Freezing one spin at a time: a lower bound for a C₁₀H₁₀ hydrocarbon with one triangle in the Hubbard model

The molecule is C₁₀H₁₀, with the SMILES C=CC(C=C)=C1C(=C)C1=C. Its 10 carbons, numbered in that order, have one π orbital each, and the 10 bonds are 1–2–3–4–5, 6–7–8, 9–10, 3–6, 6–9 and 7–9. The Hamiltonian is H = −t Σ hᵢⱼ + U Σ nᵢ↑nᵢ↓, where hᵢⱼ = Σσ (c†ᵢσ cⱼσ + h.c.) hops along a bond. Here t = 1 and U = 2, so energies are in units of t.

We bound E₀, the lowest energy of this finite lattice model with 10 π electrons, from below using only 10×10 matrices.

Bounds are rounded outwards (lower ones down, upper ones up), unless marked “about”. Gaps and percentages come from the printed numbers.

The Hückel levels are −2.490, −1.709, −1, −0.618, −0.341, 0.278, 1, 1.207, 1.618 and 2.056, so 10 free electrons close a shell below a gap of 0.619. Minimizing the one-body part and the interaction separately gives about −12.32. From above, the best determinant found, which breaks spin symmetry with |n↑ − n↓| up to 0.48, gives −7.370 and a Lanczos vector of spin 0 over 63,504 determinants gives E₀ ≤ −8.175, a correlation energy of 0.805.

Every multiplet has a state with five electrons of each spin. Write H = H↑ + H↓, where H↑ has the up spins' one-body terms and half of the interaction. The down electrons don't move in H↑ (a Falicov–Kimball model), so its minimum is found by freezing them on five atoms, raising those by 1, and filling the lowest five levels. H↓ has the same minimum. There are 252 patterns, in 92 symmetry classes, and all were bounded in interval arithmetic in <0.01 s. These are the lowest eight and the highest two. A bond is cut if just one of its ends holds a frozen electron.

frozen on | equivalent patterns | bonds cut | moving electrons there | energy ≥
{1, 3, 5, 7, 9} | 1 | 9 | 1.37 | −4.3231
{2, 4, 6, 8, 9} | 2 | 9 | 1.38 | −4.2935
{1, 3, 4, 7, 9} | 2 | 8 | 1.47 | −4.2330
{1, 4, 6, 8, 9} | 4 | 8 | 1.47 | −4.2156
{2, 4, 6, 8, 10} | 1 | 9 | 1.47 | −4.2155
{1, 3, 5, 6, 7} | 2 | 7 | 1.53 | −4.1904
{2, 4, 6, 7, 9} | 1 | 7 | 1.60 | −4.1853
{1, 3, 5, 8, 9} | 2 | 9 | 1.49 | −4.1843
{1, 2, 7, 8, 10} | 4 | 4 | 2.18 | −3.7880
{3, 7, 8, 9, 10} | 1 | 5 | 2.24 | −3.7637

With {1, 3, 5, 7, 9} frozen, the filled levels are −1.959, −1.237, −0.618, −0.414 and −0.094, and the next is 1.000. No pattern cuts more than its nine bonds. Before rounding, the filled levels add up to the table's first energy, so E₀ ≥ 2×(−4.3231) = −8.6462. That closes 89% of the distance from −12.32 to the upper bound and leaves 59% of the correlation energy.

Nothing yet makes the frozen and the moving electrons share one density, as the two spins do at Sᶻ = 0 in any multiplet. Adding Σ wᵢ(nᵢ↑ − nᵢ↓) to H↑ and subtracting it from H↓ leaves H unchanged, and keeps the halves mirror images. A moving electron now pays wᵢ and a frozen one −wᵢ. The table gives mean densities per spin and atom for the pattern above, each rounded on its own, and tuned values of w, with w₁ = 0.

equivalent atoms | frozen | moving | trial state | w
1, 5 | 1 | 0.22 | 0.50 | 0
2, 4 | 0 | 0.69 | 0.50 | −0.01
3 | 1 | 0.30 | 0.51 | 0.02
6 | 0 | 0.65 | 0.48 | −0.1
7, 9 | 1 | 0.32 | 0.48 | 0.06
8, 10 | 0 | 0.80 | 0.52 | 0.15

lowest patterns now | bonds cut | filled levels' sum ≥ | Σw over the pattern | energy ≥
{1, 3, 5, 8, 9} | 9 | −4.0322 | 0.23 | −4.2622
{1, 3, 5, 7, 9} | 9 | −4.1215 | 0.14 | −4.2615
{2, 4, 6, 8, 10} | 9 | −4.0672 | 0.18 | −4.2472
{2, 4, 7, 8, 9} | 7 | −3.9925 | 0.25 | −4.2425
{1, 3, 5, 8, 10} | 7 | −3.9030 | 0.32 | −4.2230
{2, 4, 7, 8, 10} | 7 | −3.8764 | 0.34 | −4.2164

So E₀ ≥ 2×(−4.2622) = −8.5244, and the gap shrinks by 26%, to 43% of the correlation energy. For other U and electron numbers N the same steps give:

U | N | a lowest pattern at w = 0 | bonds cut | E₀ ≥ | with tuned w | E₀ ≤ (determinant)
−4 | 10 | {2, 4, 6, 8, 10} | 9 | −26.454 | −26.326 | −24.491
0.5 | 10 | {2, 4, 6, 7, 9} | 7 | −11.182 | −11.164 | −11.063
4 | 10 | {1, 3, 5, 7, 9} | 9 | −6.454 | −6.272 | −4.293
8 | 10 | {1, 3, 5, 7, 9} | 9 | −4.062 | −3.938 | −2.225
16 | 10 | {1, 3, 5, 7, 9} | 9 | −2.213 | −2.172 | −1.122
2 | 8 | {1, 5, 6, 8} | 6 | −9.680 | −9.324 | −8.561
2 | 12 | {2, 3, 4, 6, 7, 9} | 4 | −6.065 | −5.190 | −4.429